Three lower bounds compared for a quartic-plus-octic potential on the line

(a) A particle on the line has H = −d²/dx² + V with V = x⁸/2 + x⁴ (ħ²/2m = 1). E₀ is its lowest energy. Bound E₀ by a solvable potential, by a factorization and by Temple's inequality.
(b) As in (a), with V = x⁸ + x⁴.

Bounds are rounded outwards (lower ones down, upper ones up), and energy variances are rounded up. Gaps, percentages and ratios of misses come from the rounded numbers as printed.

(a) The ground state has no node, so work among even states. By symmetry all formulas are written for x > 0.

The harmonic potential V₀ = x² has levels eₙ = 4n + 1. Since
  V − V₀ + 1/4 = x⁸/2 + x⁴ − x² + 1/4 = (x² − 1/2)² + x⁸/2 ≥ 0
min–max gives E₀ ≥ 1 − 1/4 = 3/4.

For real W(x), integrating ‖ψ′ + Wψ‖² by parts gives H = A†A + U, with A = d/dx + W and U = V + W′ − W² (W(0) = 0 leaves no boundary term). As A†A ≥ 0, E₀ ≥ inf U, and a number lies under U if the difference can be written with no negative term. With W = bx⁴ + ax, U = (1/2 − b²)x⁸ − 2abx⁵ + x⁴ + 4bx³ − a²x² + a, and inf U is largest near a = 1.37 and b = 0.605. For W = 3x⁴/5 + 27x/20,
  W′ = 12x³/5 + 27/20 and W² = 9x⁸/25 + 81x⁵/50 + 729x²/400
  U = 7x⁸/50 − 81x⁵/50 + x⁴ + 12x³/5 − 729x²/400 + 27/20
  U − 6/5 = (x − 1/2)²[(x − 3/2)²(7x⁴/50 + 3356x³/6075 + 1837x²/1350 + 3481x/2700 + 331/1440) + 46x⁵/6075 + 701x⁴/8100] + (1/64)(x − 57/50)² + 127/320000 ≥ 0
so E₀ ≥ 6/5 = 1.2.

Let E₁ be the next level in this sector. The harmonic potential V₀ = 4x² has levels eₙ = 2(4n + 1). Since
  V − V₀ + 5/2 = x⁸/2 + x⁴ − 4x² + 5/2 = (x² − 1)²(x⁴/2 + x² + 5/2) ≥ 0
min–max gives E₁ ≥ 10 − 5/2 = 15/2. If E₁ ≥ ρ, then (H − E₀)(H − ρ) ≥ 0, so a state of mean energy η < ρ and variance σ² gives Temple's bounds η − σ²/(ρ − η) ≤ E₀ ≤ η.

For ψ = φ = e^(−5x²/4), (H − 5/2)ψ = (x⁸/2 + x⁴ − 25x²/4)φ. Averaging over the normalized φ², ⟨xⁿ⁺²⟩/⟨xⁿ⟩ = (n + 1)/5, so ⟨x²⟩ = 1/5, ⟨x⁴⟩ = 3/25, ⟨x⁶⟩ = 3/25, ⟨x⁸⟩ = 21/125, ⟨x¹⁰⟩ = 189/625, ⟨x¹²⟩ = 2079/3125 and ⟨x¹⁶⟩ = 81081/15625. Then
  (ψ, (H − 5/2)ψ) = ⟨x⁸/2 + x⁴ − 25x²/4⟩ = 21/250 + 3/25 − 5/4 = −523/500
  ‖(H − 5/2)ψ‖² = ⟨x¹⁶/4 + x¹² − 25x¹⁰/4 + x⁸ − 25x⁶/2 + 625x⁴/16⟩ = 81081/62500 + 2079/3125 − 189/100 + 21/125 − 3/2 + 75/16 = 857019/250000
so η = 5/2 − 523/500 = 727/500 and σ² = 857019/250000 − (523/500)² < 2.34. Thus E₀ ≥ 727/500 − 2.34/(15/2 − 727/500) > 1.066.

So 1.200 ≤ E₀ ≤ 1.454, a gap of 20% of the zero-point energy. Numerically (uncertified) E₀ ≈ 1.2912. On the same scale the lower bounds 0.750, 1.200 and 1.066 miss it by 42%, 7.1% and 17%, and the upper by 13%. Here the factorization comes 0.2252/0.0912 ≈ 2.5 times closer than Temple's inequality.

(b) The harmonic potential V₀ = x² has levels eₙ = 4n + 1. Since
  V − V₀ + 1/4 = x⁸ + x⁴ − x² + 1/4 = (x² − 1/2)² + x⁸ ≥ 0
min–max gives E₀ ≥ 1 − 1/4 = 3/4.

With W = bx⁴ + ax, U = (1 − b²)x⁸ − 2abx⁵ + x⁴ + 4bx³ − a²x² + a, and inf U is largest near a = 1.48 and b = 0.830. For W = 4x⁴/5 + 3x/2,
  W′ = 16x³/5 + 3/2 and W² = 16x⁸/25 + 12x⁵/5 + 9x²/4
  U = 9x⁸/25 − 12x⁵/5 + x⁴ + 16x³/5 − 9x²/4 + 3/2
  U − 33/25 = (x − 1/2)²[(x − 7/6)²(9x⁴/25 + 6x³/5 + 129x²/50 + 13x/6 + 4167/19600) + 1931x²/44100 + 137x/9450] + (1/4)(x − 131/200)² + 1/2500 ≥ 0
so E₀ ≥ 33/25 = 1.32.

The harmonic potential V₀ = 4x² has levels eₙ = 2(4n + 1). Since
  V − V₀ + 9/4 = x⁸ + x⁴ − 4x² + 9/4 = x²(x² − 1)²(x² + 2) + 4(x² − 3/4)² ≥ 0
min–max gives E₁ ≥ 10 − 9/4 = 31/4.

For ψ = φ = e^(−3x²/2), (H − 3)ψ = (x⁸ + x⁴ − 9x²)φ. Averaging over the normalized φ², ⟨xⁿ⁺²⟩/⟨xⁿ⟩ = (n + 1)/6, so ⟨x²⟩ = 1/6, ⟨x⁴⟩ = 1/12, ⟨x⁶⟩ = 5/72, ⟨x⁸⟩ = 35/432, ⟨x¹⁰⟩ = 35/288, ⟨x¹²⟩ = 385/1728 and ⟨x¹⁶⟩ = 25025/20736. Then
  (ψ, (H − 3)ψ) = ⟨x⁸ + x⁴ − 9x²⟩ = 35/432 + 1/12 − 3/2 = −577/432
  ‖(H − 3)ψ‖² = ⟨x¹⁶ + 2x¹² − 18x¹⁰ + x⁸ − 18x⁶ + 81x⁴⟩ = 25025/20736 + 385/864 − 35/16 + 35/432 − 5/4 + 27/4 = 104633/20736
so η = 3 − 577/432 = 719/432 and σ² = 104633/20736 − (577/432)² = 2378/729. Thus E₀ ≥ 719/432 − (2378/729)/(31/4 − 719/432) > 1.12.

So 1.32 ≤ E₀ ≤ 1.67, a gap of 25% of the zero-point energy. Numerically (uncertified) E₀ ≈ 1.403. On the same scale the lower bounds 0.75, 1.32 and 1.12 miss it by 47%, 5.9% and 20%, and the upper by 19%. Here the factorization comes 0.283/0.083 ≈ 3.4 times closer than Temple's inequality.